Temple's inequality for a linear rotor in an axial field

(a) A linear rotor has H = L² + V with V = −cos²θ + 4 cos⁴θ, in units of its rotational constant. E₀ is its lowest energy. Enclose E₀ from the mean and variance of H in simple states, with a proved bound on the next level.
(b) As in (a), with V = −4 cos²θ + 4 cos⁴θ.
(c) As in (a), with V = −6 cos²θ + 4 cos⁴θ.

Bounds are rounded outwards (lower ones down, upper ones up), and energy variances are rounded up. Gaps and percentages come from the rounded numbers as printed.

(a) The ground state has no node, so work among functions of θ alone. Here ∇²ψ = ψ″ + ψ′ cot θ, with weight sin θ. With c = cos θ ∈ [−1, 1], V = 4c⁴ − c².

Let E₁ be the next level in this sector. Without V, level n is n(n + 1). Since
  V + 1/16 = 4c⁴ − c² + 1/16 = 4(c² − 1/8)² ≥ 0
min–max gives E₁ ≥ 2 − 1/16 = 31/16.

If E₁ ≥ ρ, then (H − E₀)(H − ρ) ≥ 0, so a state of mean energy η < ρ and variance σ² gives Temple's bounds η − σ²/(ρ − η) ≤ E₀ ≤ η. Take ρ = 31/16.

For ψ = 1 − 2c²/5, Hψ = −8c⁶/5 + 22c⁴/5 − 17c²/5 + 4/5. Averaging over the normalized measure, ⟨cⁿ⁺²⟩/⟨cⁿ⟩ = (n + 1)/(n + 3) and odd moments vanish, so ⟨c²⟩ = 1/3, ⟨c⁴⟩ = 1/5, ⟨c⁶⟩ = 1/7, ⟨c⁸⟩ = 1/9, ⟨c¹⁰⟩ = 1/11 and ⟨c¹²⟩ = 1/13. Then
  ‖ψ‖² = ⟨4c⁴/25 − 4c²/5 + 1⟩ = 4/125 − 4/15 + 1 = 287/375
  (ψ, Hψ) = ⟨16c⁸/25 − 84c⁶/25 + 144c⁴/25 − 93c²/25 + 4/5⟩ = 16/225 − 12/25 + 144/125 − 31/25 + 4/5 = 341/1125
  ‖Hψ‖² = ⟨64c¹²/25 − 352c¹⁰/25 + 756c⁸/25 − 812c⁶/25 + 93c⁴/5 − 136c²/25 + 16/25⟩ = 64/325 − 32/25 + 84/25 − 116/25 + 93/25 − 136/75 + 16/25 = 179/975
so η = (341/1125)/(287/375) = 341/861 and σ² = (179/975)/(287/375) − (341/861)² < 0.0831. Thus E₀ ≥ 341/861 − 0.0831/(31/16 − 341/861) > 0.3421.

So 0.3421 ≤ E₀ ≤ 0.3961, a gap of 12% of the zero-point energy (0.450). Numerically (uncertified) E₀ ≈ 0.38722. On the same scale the lower bound misses it by 10%, and the upper by 2.0%. By Eckart's inequality this state has a squared overlap of at least (ρ − η)/(ρ − E₀) ≥ (21235/13776)/(31/16 − 0.3421) ≥ 0.966 with the true one.

(b) With c = cos θ ∈ [−1, 1], V = 4c⁴ − 4c².

Without V, level n is n(n + 1). Since
  V + 1 = 4c⁴ − 4c² + 1 = 4(c² − 1/2)² ≥ 0
min–max gives E₁ ≥ 2 − 1 = 1.

Take ρ = 1.

For ψ = 1, Hψ = 4c⁴ − 4c². Averaging over the normalized measure, ⟨cⁿ⁺²⟩/⟨cⁿ⟩ = (n + 1)/(n + 3) and odd moments vanish, so ⟨c²⟩ = 1/3, ⟨c⁴⟩ = 1/5, ⟨c⁶⟩ = 1/7 and ⟨c⁸⟩ = 1/9. Then
  (ψ, Hψ) = ⟨4c⁴ − 4c²⟩ = 4/5 − 4/3 = −8/15
  ‖Hψ‖² = ⟨16c⁸ − 32c⁶ + 16c⁴⟩ = 16/9 − 32/7 + 16/5 = 128/315
so η = −8/15 and σ² = 128/315 − (8/15)² = 64/525. Thus E₀ ≥ −8/15 − (64/525)/(1 + 8/15) = −296/483 > −0.613.

So −0.613 ≤ E₀ ≤ −0.533, a gap of 18% of the zero-point energy (0.457). Numerically (uncertified) E₀ ≈ −0.5427. On the same scale the lower bound misses it by 15%, and the upper by 2.1%. By Eckart's inequality this state has a squared overlap of at least (ρ − η)/(ρ − E₀) ≥ (23/15)/(1 + 0.613) ≥ 0.95 with the true one.

(c) With c = cos θ ∈ [−1, 1], V = 4c⁴ − 6c².

Without V, level n is n(n + 1). Since
  V + 9/4 = 4c⁴ − 6c² + 9/4 = 4(c² − 3/4)² ≥ 0
min–max gives E₁ ≥ 2 − 9/4 = −1/4.

Take ρ = −1/4.

For ψ = 1 + c²/2, (H + 1)ψ = 2c⁶ + c⁴ − 5c²/2. Averaging over the normalized measure, ⟨cⁿ⁺²⟩/⟨cⁿ⟩ = (n + 1)/(n + 3) and odd moments vanish, so ⟨c²⟩ = 1/3, ⟨c⁴⟩ = 1/5, ⟨c⁶⟩ = 1/7, ⟨c⁸⟩ = 1/9, ⟨c¹⁰⟩ = 1/11 and ⟨c¹²⟩ = 1/13. Then
  ‖ψ‖² = ⟨c⁴/4 + c² + 1⟩ = 1/20 + 1/3 + 1 = 83/60
  (ψ, (H + 1)ψ) = ⟨c⁸ + 5c⁶/2 − c⁴/4 − 5c²/2⟩ = 1/9 + 5/14 − 1/20 − 5/6 = −523/1260
  ‖(H + 1)ψ‖² = ⟨4c¹² + 4c¹⁰ − 9c⁸ − 5c⁶ + 25c⁴/4⟩ = 4/13 + 4/11 − 1 − 5/7 + 5/4 = 829/4004
so η = −1 + (−523/1260)/(83/60) = −2266/1743 and σ² = (829/4004)/(83/60) − (523/1743)² < 0.0597. Thus E₀ ≥ −2266/1743 − 0.0597/(−1/4 + 2266/1743) > −1.357.

So −1.357 ≤ E₀ ≤ −1.300, a gap of 6.0% of the zero-point energy (0.947). Numerically (uncertified) E₀ ≈ −1.3031. On the same scale the lower bound misses it by 5.7%, and the upper by 0.33%. By Eckart's inequality this state has a squared overlap of at least (ρ − η)/(ρ − E₀) ≥ (7321/6972)/(−1/4 + 1.357) ≥ 0.948 with the true one.